Casimir bounds for a Heisenberg magnet on a graph of eight sites and 15 bonds

Site i has spin sᵢ and spin vector Sᵢ (ħ = 1). Enclose the lowest eigenvalue E₀ of
  (a) H = S₁·S₂ + 2S₁·S₃ + 2S₁·S₄ + 3S₂·S₃ + 3S₂·S₄ + 2S₂·S₅ + 3S₃·S₄ + S₃·S₅ + S₄·S₅ + 3S₅·S₆ + S₅·S₇ + 3S₅·S₈ + 3S₆·S₇ + S₆·S₈ + 3S₇·S₈, with all spins 1/2
  (b) H = S₁·S₂ + 2S₁·S₃ + 2S₁·S₄ + S₂·S₃ + 2S₂·S₄ + S₂·S₅ + S₃·S₄ + 2S₃·S₅ + 2S₄·S₅ + S₅·S₆ + S₅·S₇ + S₅·S₈ + S₆·S₇ + S₆·S₈ + S₇·S₈, with all spins 1/2

Bounds are rounded outwards (lower ones down, upper ones up). Percentages come from the rounded numbers as printed.

(a) Giving each term its own lowest eigenvalue, E₀ ≥ −24. Larger blocks can do better, and the addition of angular momenta solves some of them.

If the spins of two groups of sites add up to p ≥ q, the scalar product of their spin vectors is at least −q(p + 1). Allowing stars (a site with some of its neighbours), write H as the sum of the left sides in
  S₂·(S₁ + S₃ + S₄ + S₅) ≥ −(1/2)·3 = −3/2
  2S₃·(S₁ + S₂ + S₄) ≥ −2·(1/2)·(5/2) = −5/2
  S₄·(S₁ + S₂) ≥ −(1/2)·2 = −1
  S₄·(S₁ + S₂ + S₃) ≥ −(1/2)·(5/2) = −5/4
  S₅·(S₆ + S₈) ≥ −1
  S₅·(S₂ + S₃ + S₄ + S₆ + S₇ + S₈) ≥ −(1/2)·4 = −2
  S₆·(S₅ + S₇) ≥ −1
  2S₇·(S₆ + S₈) ≥ −2·(1/2)·2 = −2
  S₈·(S₅ + S₆ + S₇) ≥ −5/4
The shared terms add up: 1 + 2 = 3 for S₂·S₃, S₆·S₇; 1 + 1 + 1 = 3 for S₂·S₄, S₅·S₆, S₅·S₈; 1 + 1 = 2 for S₂·S₅, S₁·S₄; 2 + 1 = 3 for S₃·S₄, S₇·S₈. So E₀ ≥ −27/2 = −13.5.

Over all pairs of a group with total spin S, Σ Sᵢ·Sⱼ = [S(S+1) − Σ sᵢ(sᵢ+1)]/2. Allowing fully connected groups, write H as the sum of the left sides in
  2S₆·(S₅ + S₇) ≥ −2
  2S₈·(S₅ + S₇) ≥ −2
  S₁·S₂ + S₁·S₃ + S₁·S₄ + S₂·S₃ + S₂·S₄ + S₃·S₄ ≥ (0 − 4·(3/4))/2 = −3/2
  S₁·S₃ + S₁·S₄ + S₃·S₄ ≥ (3/4 − 3·(3/4))/2 = −3/4
  S₂·S₃ + S₂·S₄ + S₃·S₄ ≥ −3/4
  S₂·S₃ + S₂·S₅ + S₃·S₅ ≥ −3/4
  S₂·S₄ + S₂·S₅ + S₄·S₅ ≥ −3/4
  S₅·S₆ + S₅·S₇ + S₅·S₈ + S₆·S₇ + S₆·S₈ + S₇·S₈ ≥ −3/2
Here 2 + 1 = 3 for S₅·S₆, S₆·S₇, S₅·S₈, S₇·S₈; 1 + 1 = 2 for S₁·S₃, S₁·S₄, S₂·S₅; 1 + 1 + 1 = 3 for S₂·S₃, S₂·S₄, S₃·S₄. So E₀ ≥ −10. Allowing bipartite blocks (two groups with every bond between them) gains nothing.

For an upper bound, take the state with
  S₁ + S₂ (spin 1) and S₃ + S₄ (spin 1) coupled to spin 0, with scalar product −2
  S₅ + S₇ (spin 1) and S₆ + S₈ (spin 1) coupled to spin 0, with scalar product −2
In a group of sites at its largest spin p, Sᵢ acts as sᵢ/p times the group's spin, and an inner bond gives sᵢsⱼ. A bond between separate factors of the state gives ⟨Sᵢᶻ⟩⟨Sⱼᶻ⟩. This gives ⟨H⟩ = 1/4 + 2·(−1/2) + 2·(−1/2) + 3·(−1/2) + 3·(−1/2) + 3·(1/4) + 3·(−1/2) + 1/4 + 3·(−1/2) + 3·(−1/2) + 1/4 + 3·(−1/2) = −19/2 = −9.5.

Hence −10 ≤ E₀ ≤ −9.5, a gap of 5.3% of the trial energy's depth below the spectrum's mean (at 0). Numerically (uncertified) E₀ ≈ −9.5379, so the lower bound has 92% of the slack.

(b) Term by term, E₀ ≥ −15.

Allowing stars, write H as the sum of the left sides in
  (1/2)S₁·(S₂ + S₃ + S₄) ≥ −(1/2)·(1/2)·(5/2) = −5/8
  (1/2)S₂·(S₁ + S₃ + S₄ + S₅) ≥ −(1/2)·(1/2)·3 = −3/4
  S₃·(S₁ + S₅) ≥ −1
  (1/2)S₃·(S₁ + S₂ + S₄ + S₅) ≥ −3/4
  S₄·(S₁ + S₂ + S₅) ≥ −5/4
  (1/2)S₄·(S₁ + S₂ + S₃ + S₅) ≥ −3/4
  (1/2)S₅·(S₂ + S₃ + S₄ + S₆ + S₇ + S₈) ≥ −(1/2)·(1/2)·4 = −1
  (1/2)S₆·(S₅ + S₇ + S₈) ≥ −5/8
  (1/2)S₇·(S₅ + S₆ + S₈) ≥ −5/8
  (1/2)S₈·(S₅ + S₆ + S₇) ≥ −5/8
Here 1/2 + 1/2 = 1 for S₁·S₂, S₂·S₃, S₂·S₅, S₃·S₄, S₅·S₆, S₅·S₇, S₅·S₈, S₆·S₇, S₆·S₈, S₇·S₈; 1/2 + 1 + 1/2 = 2 for S₁·S₃, S₁·S₄, S₂·S₄; 1 + 1/2 + 1/2 = 2 for S₃·S₅, S₄·S₅. So E₀ ≥ −8.

Allowing fully connected groups, write H as the sum of the left sides in
  S₁·(S₃ + S₄) ≥ −1
  S₃·(S₁ + S₂ + S₅) ≥ −5/4
  S₁·S₂ + S₁·S₄ + S₂·S₄ ≥ −3/4
  S₂·S₄ + S₂·S₅ + S₄·S₅ ≥ −3/4
  S₃·S₄ + S₃·S₅ + S₄·S₅ ≥ −3/4
  S₅·S₆ + S₅·S₇ + S₅·S₈ + S₆·S₇ + S₆·S₈ + S₇·S₈ ≥ −3/2
Here 1 + 1 = 2 for S₁·S₃, S₁·S₄, S₃·S₅, S₂·S₄, S₄·S₅. So E₀ ≥ −6. Allowing bipartite blocks gains nothing.

For an upper bound, take 5a − 3b − 2c, where a = (1,3)(2,4)(5,6)(7,8), b = (1,4)(2,6)(3,5)(7,8), c = (1,6)(2,3)(4,5)(7,8) are products of singlets (↑↓ − ↓↑)/√2. Between two of them, Sᵢ·Sⱼ is −3/4 or 3/4 times the overlap if their bonds link i to j in an odd or even number of steps, and otherwise 0. So
  ⟨a|H|a⟩ = (3/4)(−2 − 2 − 1 − 1) = −9/2
  ⟨a|b⟩ = −1/4, ⟨a|H|b⟩ = (−3/16)(1 − 2 − 2 − 1 − 2 + 1 + 1 − 2 − 2 − 1 − 1) = 15/8
  ⟨a|c⟩ = −1/4, ⟨a|H|c⟩ = (−3/16)(1 − 2 − 2 − 1 − 2 + 1 + 1 − 2 − 2 − 1 − 1) = 15/8
  ⟨b|H|b⟩ = (3/4)(−2 − 2 − 1) = −15/4
  ⟨b|c⟩ = 1/4, ⟨b|H|c⟩ = (3/16)(1 − 2 − 2 − 1 − 2 + 1 + 1 − 2 − 2 − 1 − 1) = −15/8
  ⟨c|H|c⟩ = (3/4)(−1 − 2 − 1) = −3
and ⟨H⟩ = [25·(−9/2) − 30·(15/8) − 20·(15/8) + 9·(−15/4) + 12·(−15/8) + 4·(−3)]/[25 − 30·(−1/4) − 20·(−1/4) + 9 + 12·(1/4) + 4] = −549/107 ≤ −5.1308.

Hence −6 ≤ E₀ ≤ −5.1308, a gap of 17% of the trial energy's depth below the spectrum's mean (at 0). Numerically E₀ ≈ −5.1380, so the lower bound has over 99% of the slack.